The 5pπ level of NeN¹⁶⁺ at R = 1.2 bohr

An electron in ℝ³ has H = −½Δ − 10/r_A − 7/r_B in atomic units, with A and B fixed 1.2 apart. In ξ = (r_A+r_B)/1.2 and η = (r_B−r_A)/1.2, 5pπ has axial angular momentum m = 1, 3 nodes in ξ and no node in η. We enclose the 5pπ eigenvalue E.

Bounds are rounded outwards (lower ones down, upper ones up). Gaps and percentages come from the printed numbers, unless stated otherwise.

At R = 0 the level is the 5p state of charge 17, at −289/50. At large R, 5pπ becomes A's n = 5 parabolic state with n₁ = 3, n₂ = 0, at −2.

With E = −(25/18)p², 2r_Ar_B(H−E) splits into
X = −∂(ξ²−1)∂ + 1/(ξ²−1) + p²(ξ²−1) − 20.4ξ on ξ > 1 and Y = −∂(1−η²)∂ + 1/(1−η²) + p²(1−η²) − 3.6η on |η| < 1.
Let α be X's fourth eigenvalue, and β Y's lowest. Both grow with p, and they cancel at the p of 5pπ. So any p and λ with α ≥ λ ≥ −β prove E ≥ −(25/18)p², and the reverse inequalities prove the reverse.

For a lower bound take p = 1.75 and λ = −3.5, and put ν = 20.4/2p = 204/35 and x = 3.5(ξ−1). Expand in Laguerre functions, f = √x e^(−x/2) Σ cₖLₖ⁽¹⁾(x), whose squared norms go as the binomials C(k+1,1). X is the diagonal 7(k+1) − ν(ν−1) − 20.4, plus D†D with D = x d/dx + x/2 − 169/35, minus 1.75/(x+7). D†D is a sum of squares that link neighbouring k. The last term is −1/4 plus more squares, since f²x/(x+7) is the minimum of (f−d)² + xd²/7 over a second series d with coefficients dₖ. Dropping the squares that reach k ≥ 6 can only lower X + 3.5. It leaves a diagonal tail ≥ 3.70 and this form, exact in the proof and rounded here:
−38.29c₀² − 62.59c₁² − 72.88c₂² − 69.17c₃² − 51.47c₄² − 19.76c₅² + (4.329c₀ + 2c₁)² + 2(3.329c₁ + 3c₂)² + 3(2.329c₂ + 4c₃)² + 4(1.329c₃ + 5c₄)² + 5(0.3286c₄ + 6c₅)² + 0.25(c₀ − d₀)² + 0.5(c₁ − d₁)² + 0.75(c₂ − d₂)² + (c₃ − d₃)² + 1.25(c₄ − d₄)² + 1.5(c₅ − d₅)² + 0.07143(d₀ − d₁)² + 0.2143(d₁ − d₂)² + 0.4286(d₂ − d₃)² + 0.7143(d₃ − d₄)² + 1.071(d₄ − d₅)².
Gaussian elimination, here and below on the exact form, gives the pivots 0.321 (d₀), −19.5 (c₀), 0.770 (d₁), −32.4 (c₁), 1.33 (d₂), −26.1 (c₂), 2.01 (d₃), 16.0 (c₃), 2.77 (d₄), 6.04 (c₄), 2.15 (d₅), 145 (c₅). Each negative one counts an eigenvalue under λ, and with 3 negative pivots, α ≥ −3.5.

On series Σ (2l+1)uₗPₗ⁽¹⁾(η) of associated Legendre functions, Y − 3.5 has the form Σ C(l+1,2)[(2l+1)(l²+l−7.1)uₗ² + 3.6(l+2)(uₗ−uₗ₊₁)² + 3.0625(l+2)(l+3)(uₗ−uₗ₊₂)²/(2l+3)]. Dropping the squares that reach l ≥ 5 leaves a tail ≥ 22.9 and this symmetric 4×4 band matrix:
l | diagonal | to l+1 | to l+2 | pivot
1 | 2.85 | −10.8 | −7.35 | 2.85
2 | 63.75 | −43.2 | −26.25 | 22.8
3 | 364.4 | −108 | – | 124
4 | 1295 | – | – | 975
With no negative pivot, β ≥ 3.5 and E ≥ −(25/18)(1.75)² ≥ −4.254.

For an upper bound keep every square, but set the coefficients with k ≥ 6 or l ≥ 5 to zero, which can only raise α and β. At p = 1.74, λ = −3.6 and ν = 170/29, X + 3.6 gives
−38.59c₀² − 63.26c₁² − 74.02c₂² − 70.85c₃² − 53.76c₄² − 22.75c₅² + (4.362c₀ + 2c₁)² + 2(3.362c₁ + 3c₂)² + 3(2.362c₂ + 4c₃)² + 4(1.362c₃ + 5c₄)² + 5(0.3621c₄ + 6c₅)² + 6(−0.6379c₅)² + 0.25(c₀ − d₀)² + 0.5(c₁ − d₁)² + 0.75(c₂ − d₂)² + (c₃ − d₃)² + 1.25(c₄ − d₄)² + 1.5(c₅ − d₅)² + 0.07184(d₀ − d₁)² + 0.2155(d₁ − d₂)² + 0.4310(d₂ − d₃)² + 0.7184(d₃ − d₄)² + 1.078(d₄ − d₅)² + 1.509d₅²,
with pivots 0.322 (d₀), −19.5 (c₀), 0.771 (d₁), −32.6 (c₁), 1.34 (d₂), −26.6 (c₂), 2.01 (d₃), 15.0 (c₃), 2.78 (d₄), −1.46 (c₄), 3.69 (d₅), 240 (c₅), so α < −3.6. Y − 3.6 gives Σ C(l+1,2)[(2l+1)(l²+l−7.2)uₗ² + 3.6(l+2)(uₗ−uₗ₊₁)² + 3.0276(l+2)(l+3)(uₗ−uₗ₊₂)²/(2l+3)], which is about −37 at (u₁, u₂, u₃, u₄) = (100, 20, 4, 1). So β < 3.6 and E < −4.205.

Keeping N Laguerre and L Legendre terms, and tuning p, gives these bounds on E. The spreads are the distances between the two bounds on α, and on β, at the true p.
N | L | α spread | β spread | lower | upper | gap/(−E) | time
0 | 0 | – | – | −7.49 | none | – | 6 ms
5 | 2 | 4 | 3 | −4.79 | −4.18 | 14% | 7 ms
6 | 4 | 0.0004 | 0.04 | −4.2197 | −4.2150 | 0.11% | 8 ms
6 | 6 | 0.0004 | 4×10⁻⁵ | −4.215241 | −4.215186 | 0.0013% | 10 ms
8 | 6 | 2×10⁻⁶ | 4×10⁻⁵ | −4.2152329 | −4.2152275 | 0.00013% | 9 ms
8 | 8 | 2×10⁻⁶ | 1×10⁻⁸ | −4.21522786 | −4.21522764 | 5.2×10⁻⁶% | 9 ms
The first row, with no squares, solves 16p + 10.2/p − 104.04/p² = 22.25. With long cuts but one whole group of squares omitted, the bound is −6.30 without D†D (49% too low), −4.59 without 3.6(1−η) (8.9% too low), −4.53 without p²(1−η²) (7.5% too low) and −4.227 without the differences of the dₖ (0.28% too low).

Uncertified, the eigenfunctions of X and Y for 5pπ have ⟨ξ⟩ = 2.773, ⟨ξ²⟩ = 11.11, ⟨η⟩ = 0.389 and ⟨η²⟩ = 0.302. So ⟨1/r_A⟩ = (5/3)(2.773 + 0.389)/(11.11 − 0.302) = 0.488, ⟨1/r_B⟩ = (5/3)(2.773 − 0.389)/(11.11 − 0.302) = 0.368. Their unrounded values give ⟨−½Δ⟩ = 3.23 and, by the virial theorem, dE/dR = 0.82.

Changing the number of ξ nodes from 3, cuts that reach a gap of 0.01% before rounding give:
level | ξ, η nodes | p | N | L | E
2pπ | 0, 0 | 3.6 | 3 | 7 | [−18.273, −18.271]
3pπ | 1, 0 | 2.6 | 4 | 6 | [−9.7447, −9.7441]
4pπ | 2, 0 | 2.1 | 5 | 6 | [−6.1283, −6.1281]
5pπ | 3, 0 | 1.7 | 6 | 5 | [−4.2155, −4.2151]
6pπ | 4, 0 | 1.5 | 9 | 5 | [−3.0768, −3.0766]
Written as −289/(2(n−δ)²), their midpoints have the quantum defects δ ≈ −0.812, −0.851, −0.856, −0.855 and −0.853.